Density-matrix bounds for acetaldehyde oxide (CH₃CHOO) as the C1–C2 bond stretches, (6e, 6o)

The model geometry is Cs, with these bond lengths in Å: C1–C2 1.47; C2–O1 1.26; O1–O2 1.32; C1–H1, C1–H2 1.10; C1–H3 1.09; C2–H4 1.09. Angles: O1–C2–C1 120°, O2–O1–C2 118°, H4–C2–C1 126°, H3–C1–C2 112°, H1–C1–C2 109°. Dihedrals: H1–C1–C2–O1 57°, O2–O1–C2–C1 0°, O1–C2–C1–H3 180°, H4–C2–C1–H3 0°. From there C1–C2 is set to r = 1.2, 1.47, 1.8, 2.1, 2.5, 2.9 and 3.7 Å, the pieces moving rigidly. At each point H is the Coulomb Hamiltonian of 6 electrons in the 6 natural orbitals of a ¹A′ CASSCF/6-31G solution, with 13 inner orbitals (11 a′, 2 a″) kept full. This finite model is defined by its integrals in double precision, and its lower bounds say nothing about the continuum.

Orbitals at 1.47 Å (Cs labels; main atomic weights):
1 (a′): σ(C1–C2); C1 2p 38%, C2 2p 27%, C2 2s 23%
2 (a′): σ(C2–O1); O1 2p 57%, C2 2p 30%
3 (a″): π(C2–O1); O1 2p 60%, C2 2p 35%
4 (a″): π*(C2–O1); C2 2p 60%, O1 2p 29%
5 (a′): σ*(C2–O1); C2 2p 32%, C2 2s 24%, O1 2p 23%
6 (a′): σ*(C1–C2); C1 2p 35%, C2 2p 32%

E(r) is H's lowest singlet eigenvalue, in millihartree (mEh) from −227.501 hartree. The correlation energy will mean its depth below the restricted Hartree–Fock solution of H that is reached from Φ, the closed-shell determinant of these orbitals with most weight in that state. How do the lower bounds hold up along this path, and do MP2 or coupled cluster fall below them?

Energy bounds are rounded outwards (lower ones down, upper ones up), and MP2, CCSD and CCSD(T) energies towards E. The bounds' gaps, and the percentages that follow, come from the printed numbers.

⟨H⟩ is linear in the one- and two-electron density matrices (the moments), so its minimum under conditions that every state obeys is a lower bound, here certified in interval arithmetic. The minimizing moments are called the optimum. With annihilators a, occupations n = a†a and their total N, ⟨B†B⟩ ≥ 0 for any linear combination B of monomials aa (D), a†a† (Q) or a†a (G). For aaa (T1) or a†aa (T2), the three-electron terms cancel in ⟨B†B + BB†⟩ ≥ 0. The moments are spin-invariant, and obey the sum rules ⟨X(N − 6)⟩ = ⟨XS_z⟩ = 0 for X = 1 or a†a.

Full CI gives the trial state Ψ (¹A′), which is numerically exact, so the gaps below are the lower bounds' own slack.
r | natural occupations | weight of Φ | correlation energy | E ≤
1.2 Å | 1.99 1.98 1.93 0.07 0.02 0.01 | 0.95 | 85.9 | −4.393
1.47 Å | 1.98 1.97 1.92 0.08 0.03 0.02 | 0.94 | 97.6 | −98.437
1.8 Å | 1.98 1.96 1.92 0.08 0.04 0.02 | 0.93 | 110 | −70.253
2.1 Å | 1.97 1.91 1.91 0.09 0.09 0.03 | 0.90 | 122 | −23.007
2.5 Å | 1.97 1.91 1.78 0.22 0.09 0.03 | 0.84 | 146 | 29.231
2.9 Å | 1.97 1.90 1.56 0.44 0.10 0.02 | 0.73 | 180 | 59.706
3.7 Å | 1.97 1.90 1.19 0.81 0.10 0.02 | 0.55 | 253 | 77.486

Lower bounds, with each gap as a share of the correlation energy:
r | DQ | DQG | DQG+T1 | DQG+T1+T2
1.2 Å | −215 (245%) | −9.04 (5.4%) | −5.873 (1.7%) | −4.617 (0.26%)
1.47 Å | −353 (261%) | −104.43 (6.1%) | −100.169 (1.8%) | −98.711 (0.28%)
1.8 Å | −378 (280%) | −77.80 (6.9%) | −72.31 (1.9%) | −70.598 (0.31%)
2.1 Å | −358 (275%) | −31.52 (7.0%) | −25.33 (1.9%) | −23.419 (0.34%)
2.5 Å | −318 (238%) | 20.12 (6.2%) | 26.67 (1.8%) | 28.738 (0.34%)
2.9 Å | −298 (199%) | 50.54 (5.1%) | 57.11 (1.4%) | 59.151 (0.31%)
3.7 Å | −298 (148%) | 68.60 (3.5%) | 75.08 (0.95%) | 76.904 (0.23%)
mean seconds | 0.08 | 0.1 | 0.3 | 1.0

Next is the DQG optimum, uncertified. An eigenvalue is the least value of a condition's mean square over B with coefficients of norm 1 (– if above −10⁻⁵).
r | DQG gap | largest difference from Ψ's occupations | T1 eigenvalue | T2 eigenvalue | gap closed by T1
1.2 Å | 4.647 | 0.0058 | −0.0026 | −0.0039 | 68%
1.47 Å | 5.993 | 0.0078 | −0.0038 | −0.0055 | 71%
1.8 Å | 7.547 | 0.010 | −0.0073 | −0.011 | 73%
2.1 Å | 8.513 | 0.013 | −0.011 | −0.015 | 73%
2.5 Å | 9.111 | 0.017 | −0.014 | −0.020 | 72%
2.9 Å | 9.166 | 0.018 | −0.017 | −0.025 | 72%
3.7 Å | 8.886 | 0.018 | −0.018 | −0.030 | 73%

At 1.47 Å, Ψ has the leading weights |222000⟩ 0.942, |220200⟩ 0.030, |211110⟩ 0.012 (digits are occupations of that point's natural orbitals, in order). The DQG optimum violates T1, for example on orbitals 1 [σ(C1–C2)], 3 [π(C2–O1)] and 4 [π*(C2–O1)]. Take B₁ = a₃↑a₁↓a₁↑ and B₂ = a₄↓a₄↑a₃↑ (braces are anticommutators).
rounded mean of | Ψ | DQG
{B₁†, B₁} = n₁↑n₁↓n₃↑ + (1−n₁↑)(1−n₁↓)(1−n₃↑) = 1 − n₁↑ − n₁↓ − n₃↑ + n₁↑n₁↓ + n₁↑n₃↑ + n₁↓n₃↑ | 0.9531 | 0.9532
{B₂†, B₂} = n₃↑n₄↑n₄↓ + (1−n₃↑)(1−n₄↑)(1−n₄↓) | 0.0006 | 0.0001
{B₁†, B₂} = [n₃↑ + (1−n₃↑)]a†₁↑a†₁↓a₄↓a₄↑ = a†₁↑a†₁↓a₄↓a₄↑ | −0.0149 | −0.0350
In the last column the cross term's size exceeds the Cauchy–Schwarz limit √(0.9532×0.0001) = 0.0098. For B = B₁ + 17B₂, ⟨B†B + BB†⟩ = 0.9532 + 289×0.0001 − 34×0.0350 = −0.2079, against 0.6199 in Ψ. Alone, this 2×2 block gives E ≥ −104.39, closing 0.7% of the gap.

That optimum also violates T2, for example on orbitals 2 [σ(C2–O1)], 4 [π*(C2–O1)] and 5 [σ*(C2–O1)]. For B = a†₄↓a₅↑a₂↑, {B†, B} = n₂↑(1−n₄↓)n₅↑ + (1−n₂↑)n₄↓(1−n₅↑) = n₄↓ − n₂↑n₄↓ + n₂↑n₅↑ − n₄↓n₅↑ has the mean 0.0014 in Ψ, but −0.0011 in that optimum. Alone, this inequality gives E ≥ −104.40, closing 0.5% of the gap.

At 2.9 Å, where the DQG gap is largest in mEh, Ψ has the leading weights |222000⟩ 0.733, |220200⟩ 0.200, |202020⟩ 0.027. The DQG optimum violates T1, for example on orbitals 2 [π(C2–O1)], 3 [σ(C1–C2)], 4 [σ*(C1–C2)] and 5 [π*(C2–O1)]. Take B₁ = a₄↓a₄↑a₂↑ and B₂ = a₅↓a₄↑a₃↑.
rounded mean of | Ψ | DQG
{B₁†, B₁} = n₂↑n₄↑n₄↓ + (1−n₂↑)(1−n₄↑)(1−n₄↓) = 1 − n₂↑ − n₄↑ − n₄↓ + n₂↑n₄↑ + n₂↑n₄↓ + n₄↑n₄↓ | 0.236 | 0.236
{B₂†, B₂} = n₃↑n₄↑n₅↓ + (1−n₃↑)(1−n₄↑)(1−n₅↓) | 0.007 | 0.002
{B₁†, B₂} = [n₄↑ + (1−n₄↑)]a†₂↑a†₄↓a₅↓a₃↑ = a†₂↑a†₄↓a₅↓a₃↑ | 0.034 | 0.051
In the last column the cross term's size exceeds the Cauchy–Schwarz limit √(0.236×0.002) = 0.022. For B = B₁ − 3B₂, ⟨B†B + BB†⟩ = 0.236 + 9×0.002 − 6×0.051 = −0.052, against 0.095 in Ψ. Alone, this 2×2 block gives E ≥ 51.43, closing 9.7% of the gap.

That optimum also violates T2, for example on orbitals 2 [π(C2–O1)], 3 [σ(C1–C2)], 4 [σ*(C1–C2)] and 5 [π*(C2–O1)]. Take B₁ = a†₃↓a₄↓a₂↑ and B₂ = a†₃↓a₅↓a₃↑.
rounded mean of | Ψ | DQG
{B₁†, B₁} = n₂↑(1−n₃↓)n₄↓ + (1−n₂↑)n₃↓(1−n₄↓) = n₃↓ − n₂↑n₃↓ + n₂↑n₄↓ − n₃↓n₄↓ | 0.237 | 0.235
{B₂†, B₂} = n₃↑(1−n₃↓)n₅↓ + (1−n₃↑)n₃↓(1−n₅↓) | 0.008 | 0.002
{B₁†, B₂} = [(1−n₃↓) + n₃↓]a†₂↑a†₄↓a₅↓a₃↑ = a†₂↑a†₄↓a₅↓a₃↑ | 0.034 | 0.051
In the last column the cross term's size exceeds the Cauchy–Schwarz limit √(0.235×0.002) = 0.022. For B = B₁ − 3B₂, ⟨B†B + BB†⟩ = 0.235 + 9×0.002 − 6×0.051 = −0.053, against 0.105 in Ψ. Alone, this 2×2 block gives E ≥ 50.91, closing 4.0% of the gap.

At 3.7 Å, Ψ has the leading weights |222000⟩ 0.553, |220200⟩ 0.377, |202020⟩ 0.021. The DQG optimum violates T1, for example on orbitals 2 [π(C2–O1)], 3 [σ(C1–C2)], 4 [σ*(C1–C2)] and 5 [π*(C2–O1)]. Take B₁ = a₄↓a₄↑a₂↑ and B₂ = a₅↓a₄↑a₃↑.
rounded mean of | Ψ | DQG
{B₁†, B₁} = n₂↑n₄↑n₄↓ + (1−n₂↑)(1−n₄↑)(1−n₄↓) = 1 − n₂↑ − n₄↑ − n₄↓ + n₂↑n₄↑ + n₂↑n₄↓ + n₄↑n₄↓ | 0.408 | 0.411
{B₂†, B₂} = n₃↑n₄↑n₅↓ + (1−n₃↑)(1−n₄↑)(1−n₅↓) | 0.009 | 0.002
{B₁†, B₂} = [n₄↑ + (1−n₄↑)]a†₂↑a†₄↓a₅↓a₃↑ = a†₂↑a†₄↓a₅↓a₃↑ | 0.047 | 0.069
In the last column the cross term's size exceeds the Cauchy–Schwarz limit √(0.411×0.002) = 0.029. For B = B₁ − 4B₂, ⟨B†B + BB†⟩ = 0.411 + 16×0.002 − 8×0.069 = −0.109, against 0.176 in Ψ. Alone, this 2×2 block, the better of two tried, gives E ≥ 69.34, closing 8.3% of the gap.

MP2, CCSD (iterated from the CISD amplitudes) and CCSD(T) are floating-point values for the same H, on the restricted Hartree–Fock solution that Φ relaxes to. A value below a lower bound is marked with the first rung that shows it. Unmarked values lie above E.
r | HOMO–LUMO gap (hartree) | MP2 | CCSD | CCSD(T)
1.2 Å | 0.77 | 9.7 | −3.47 | −4.02
1.47 Å | 0.74 | −81.2 | −97.35 | −98.00
1.8 Å | 0.73 | −48.2 | −68.93 | −69.77
2.1 Å | 0.69 | 5.4 | −21.39 | −22.54
2.5 Å | 0.48 | 71.2 | 31.3 | 29.44
2.9 Å | 0.35 | 120.9 | 62.4 | 58.88 < DQG+T1+T2
3.7 Å | 0.21 | 161.6 | 80.5 | 71.5 < DQG+T1
CCSD(T) is below this H's exact energy at 2.9 Å and 3.7 Å, at 3.7 Å by at least 76.904 − 71.5 = 5.404 mEh (2.1% of the correlation energy).

One point's lower bound and another's upper bound enclose E(3.7 Å) − E(1.47 Å), which the trial energies put at 175.923.
conditions | at least | at most | width over that
DQG | 68.60 − (−98.437) = 167.037 | 77.486 − (−104.43) = 181.916 | 8.5%
DQG+T1 | 75.08 − (−98.437) = 173.517 | 77.486 − (−100.169) = 177.655 | 2.4%
DQG+T1+T2 | 76.904 − (−98.437) = 175.341 | 77.486 − (−98.711) = 176.197 | 0.49%
DQG proves that 1.47 Å is the lowest of these points in this orbital space, whereas DQ cannot rule out 1.2 Å, 1.8 Å, 2.1 Å, 2.5 Å, 2.9 Å or 3.7 Å.